A waveguide of width 4 with two bulges

x | 0 | 6 | 8 | 10 | 13 | 15 | 19 | 21 | 24 | 27 | 28
ceiling | 4 | 2 | 6 | 6 | 8 | 11 | 7 | 3 | 5 | 3 | 3
floor | 0 | −1 | 0 | 1 | 2 | 3 | 2 | 1 | 2 | 0 | −1

Two hard walls run straight between these heights, and level beyond them. Bound the eigenvalues λₙ of −∇² below the continuum.

Bounds are rounded outwards (lower ones down, upper ones up), and all levels with the potential V are rounded down. Gaps and percentages come from the printed numbers.

The continuum's edge is π²/16 = 0.6168503. A cross-section of width w costs at least V = π²/w², so the lowest level of −f″ + Vf is a lower bound. Trial states f(x) times the local transverse ground state instead see W = V + (π²(a² + ab + b²)/3 + (a − b)²/4)/w², where a and b are the floor's and ceiling's slopes. So every level of −f″ + Wf is an upper bound (Born–Huang).

x | w | a, b | Ww²
0 to 6 | 4 to 3 | −1/6, −1/3 | 115π²/108 + 1/144 = 10.52
6 to 8 | 3 to 6 | 1/2, 2 | 11π²/4 + 9/16 = 27.70
8 to 10 | 6 to 5 | 1/2, 0 | 13π²/12 + 1/16 = 10.75
10 to 13 | 5 to 6 | 1/3, 2/3 | 34π²/27 + 1/36 = 12.46
13 to 15 | 6 to 8 | 1/2, 3/2 | 25π²/12 + 1/4 = 20.81
15 to 19 | 8 to 5 | −1/4, −1 | 23π²/16 + 9/64 = 14.33
19 to 21 | 5 to 2 | −1/2, −2 | 11π²/4 + 9/16 = 27.70
21 to 24 | 2 to 3 | 1/3, 2/3 | 34π²/27 + 1/36 = 12.46
24 to 27 | 3 | −2/3, −2/3 | 13π²/9 = 14.26
27 to 28 | 3 to 4 | −1, 0 | 4π²/3 + 1/4 = 13.41

At the energy edge − κ², the solution that decays on the left starts with f′/f = κ. By Sturm, a level lies lower exactly if f has a node or ends with f′/f < −κ. In unit steps, integrate with each step's least V at κ = 0.6, and with its largest W at κ = 0.36. The integration carries unrounded values.

to x | w there | least V | f′/f | largest W | f′/f
1 | 23/6 | 0.617 | 0.600 | 0.716 | 0.429
2 | 11/3 | 0.672 | 0.632 | 0.782 | 0.502
3 | 7/2 | 0.734 | 0.675 | 0.858 | 0.575
4 | 10/3 | 0.806 | 0.725 | 0.946 | 0.650
5 | 19/6 | 0.888 | 0.780 | 1.049 | 0.726
6 | 3 | 0.984 | 0.839 | 1.168 | 0.805
7 | 9/2 | 0.487 | 0.592 | 3.078 | 1.567
8 | 6 | 0.274 | 0.383 | 1.368 | 1.013
9 | 11/2 | 0.274 | 0.290 | 0.356 | 0.425
10 | 5 | 0.326 | 0.279 | 0.430 | 0.256
11 | 16/3 | 0.347 | 0.288 | 0.498 | 0.213
12 | 17/3 | 0.307 | 0.263 | 0.438 | 0.134
13 | 6 | 0.274 | 0.222 | 0.388 | 0.027
14 | 7 | 0.201 | 0.135 | 0.578 | 0.112
15 | 8 | 0.154 | 0.025 | 0.425 | 0.043
16 | 29/4 | 0.154 | −0.079 | 0.273 | −0.180
17 | 13/2 | 0.188 | −0.163 | 0.339 | −0.414
18 | 23/4 | 0.234 | −0.223 | 0.433 | −0.809
19 | 5 | 0.299 | −0.233 | 0.573 | −3.409
20 | 7/2 | 0.395 | −0.130 | 2.262 | node
21 | 2 | 0.806 | 0.379 | 6.926 | –
22 | 7/3 | 1.813 | 1.142 | 3.114 | –
23 | 8/3 | 1.388 | 1.073 | 2.288 | –
24 | 3 | 1.097 | 0.940 | 1.752 | –
25 | 3 | 1.097 | 0.920 | 1.584 | –
26 | 3 | 1.097 | 0.917 | 1.584 | –
27 | 3 | 1.097 | 0.916 | 1.584 | –
28 | 4 | 0.617 | 0.680 | 1.490 | –

The first ends above −0.6 with no node, so no level is below 0.2568. The second has a node, so λ₁ ≤ 0.4873. These and finer steps give these levels, where with V only the first is a bound:

step | levels with V | with W
1 | 0.2682, 0.4310, 0.6056 | 0.4813
1/4 | 0.2863, 0.4613 | 0.4437, 0.615883
1/32 | 0.2923, 0.4709 | 0.4340, 0.6053

Cutting off a lead 1.5 widths down with a Robin wall of coefficient κ leaves a tail that costs at least its threshold minus κ². So λₙ is at least the smaller of that and the cut region's n-th level, which finite elements bound by Lehmann–Goerisch. The same functions, with tails that decay at the rate κ, give upper bounds. Binding is the edge minus the upper bound.

n | κ | lower | upper | binding/edge | gap/binding
1 | 0.4948 | 0.371921 | 0.371922 | 39.7% | 0.00041%
2 | 0.2372 | 0.560552 | 0.560554 | 9.13% | 0.0036%

Neumann cuts at x = 0 and 28 leave level 3 at or above 0.8064, so exactly two levels lie below the edge. Of the binding energies of the first two, in steps of 1/32, V gives 133% and 259%, and W gives 75% and 21%.